Glauber dynamics of the Ising antiferromagnet in a field on the martini lattice

Every site of the martini lattice, a honeycomb with every second site replaced by a triangle (each triangle site has 2 triangle bonds and 1 linking bond; each lone site has 3 linking bonds) has a spin + or −. A configuration's weight has a factor 3/5 per bond with equal spins and 3 per +. At rate 1 each site is redrawn given the rest. Bound the generator's least nonzero decay rate Δ, for all large periodic systems whose sides are multiples of 6 cells.

All bounds and ranges are rounded outwards (lower limits down, upper ones up). The percentage width comes from the printed bounds.

Dobrushin's bound. A one-site difference between two coupled copies heals at rate 1. It spreads to a neighbour no faster than its influence, the total variation by which it changes that neighbour's law. So Δ ≥ 1 − Σ influence. Throughout, outside neighbours are treated as independent, even if shared or adjacent, which only adds cases. A site's law, as one neighbour (the partner) changes, with one row for each value of its odds:
other neighbours | odds +:− without the partner | P(+) if the partner is +, − | influence
triangle site, triangle bond:
triangle +, linking + | 27:25 | 81/206, 9/14 | 180/721
triangle +, linking − | 3:1 | 9/14, 5/6 | 4/21
triangle −, linking − | 25:3 | 5/6, 125/134 | 20/201
triangle site, linking bond:
triangle ++ | 27:25 | 81/206, 9/14 | 180/721
triangle +− | 3:1 | 9/14, 5/6 | 4/21
triangle −− | 25:3 | 5/6, 125/134 | 20/201
lone site, linking bond:
linking ++ | 27:25 | 81/206, 9/14 | 180/721
linking +− | 3:1 | 9/14, 5/6 | 4/21
linking −− | 25:3 | 5/6, 125/134 | 20/201
Here 1 − max(2·180/721 + 1·180/721, 3·180/721) gives Δ ≥ 181/721.

Pairs. Minus the generator is a sum H of projectors hₓ = 1 − (conditional average over site x), which commute unless adjacent, so H² ≥ H + Σ{h,h′} over bonds. Also {h,h′} ≥ −c(th + h′/t) for any t > 0, with c the two sites' maximal correlation given the rest. The largest distinct values:
bond | their odds without each other | joint weights | c²
triangle | 27:25, 27:25 | [[729,1125], [1125,625]] | 810000²/(1854·1750·1854·1750) = 32400/519841
linking | 27:25, 27:25 | [[729,1125], [1125,625]] | 810000²/(1854·1750·1854·1750) = 32400/519841
So the largest c on each bond equals the largest influence, and this gains nothing on Dobrushin.

The coefficient of h may depend on the other sites, which h leaves alone. An exact check shows {h,h′} + ah + a′h′ ≥ 0 with these a, listed by the site's odds without its partner, for partner +, −:
triangle site, triangle bond: 27:25 → 0.22, 0.3; 3:1 → 0.17, 0.28; 25:3 → 0.1, 0.22
lone site, linking bond: 27:25 → 0.22, 0.3; 3:1 → 0.17, 0.28; 25:3 → 0.1, 0.22
triangle site, linking bond: 27:25 → 0.22, 0.3; 3:1 → 0.17, 0.28; 25:3 → 0.1, 0.22
Over its bonds, a site's a add up, for example, to 2·0.22 + 0.22 = 0.66 amid triangle ++, linking + (triangle); 0.3 + 0.17 + 0.17 = 0.64 amid triangle +−, linking + (triangle); 2·0.17 + 0.3 = 0.64 amid triangle ++, linking − (triangle); 0.28 + 0.1 + 0.28 = 0.66 amid triangle +−, linking − (triangle); 2·0.28 + 0.1 = 0.66 amid triangle −−, linking + (triangle); 3·0.22 = 0.66 amid linking +++ (lone); 0.3 + 2·0.17 = 0.64 amid linking ++− (lone). The largest possible sum is 0.66, so Δ ≥ 0.34.

Clusters. A semidefinite program shares the products in H² among the bonds and the connected sets of k sites, so that each set's Σb{h,h′} + Σah is ≥ 0 for every boundary. Then Δ ≥ 1 − Σa, summed over the sets that contain a site.
k | shapes | boundary cases | Δ ≥ (each a constant) | Δ ≥ (each a depends on the neighbours) | unknowns in the latter | seconds
2 | 2 | 15 | 0.251 | 0.368 | 18 | 0.03
3 | 3 | 49 | 0.456 | 0.508 | 62 | 0.2
4 | 4 | 91 | 0.500 | 0.516 | 106 | 1
5 | 5 | 195 | 0.506 | 0.519 | 184 | 16
Without the positive products of non-neighbours, k = 5 gives 0.509.

Upper bound. Δ ≤ ⟨H²⟩/⟨H⟩ for any test function. Take Σεₓuₓ, with u = 1, −1 on +, − and ε having phases in multiples of π/3 whose differences have mean cosine −1/2 on triangle bonds and −1 on linking bonds (averaging over the pattern's symmetric images gives every such bond that mean), of size 3:4 on triangle and lone sites. With dₓ = hₓuₓ, the ratio is 1 + 2Σ_bonds Re(ε*ε′)⟨dd′⟩/Σ_sites |ε|²⟨d²⟩. Each average lies between its extremes over all boundary conditions of a surrounding patch:
patch | ⟨d²⟩ triangle | ⟨d²⟩ lone | ⟨dd′⟩ triangle | ⟨dd′⟩ linking | Δ ≤
6 sites (0.02 s) | 0.747 to 0.878 | 0.697 to 0.905 | 0.143 to 0.2 | 0.139 to 0.197 | 0.637
10 sites (0.03 s) | 0.768 to 0.838 | 0.759 to 0.82 | 0.15 to 0.177 | 0.147 to 0.178 | 0.591
14 sites (0.07 s) | 0.793 to 0.826 | 0.78 to 0.816 | 0.155 to 0.175 | 0.154 to 0.168 | 0.569
20 sites (2 s) | 0.802 to 0.82 | 0.792 to 0.811 | 0.163 to 0.171 | 0.159 to 0.166 | 0.549
Per cell, the last is 1 + (−27·0.163 − 72·0.159)/(27·0.82 + 16·0.811). So 0.519 ≤ Δ ≤ 0.549, a width of 5.5% of the upper bound.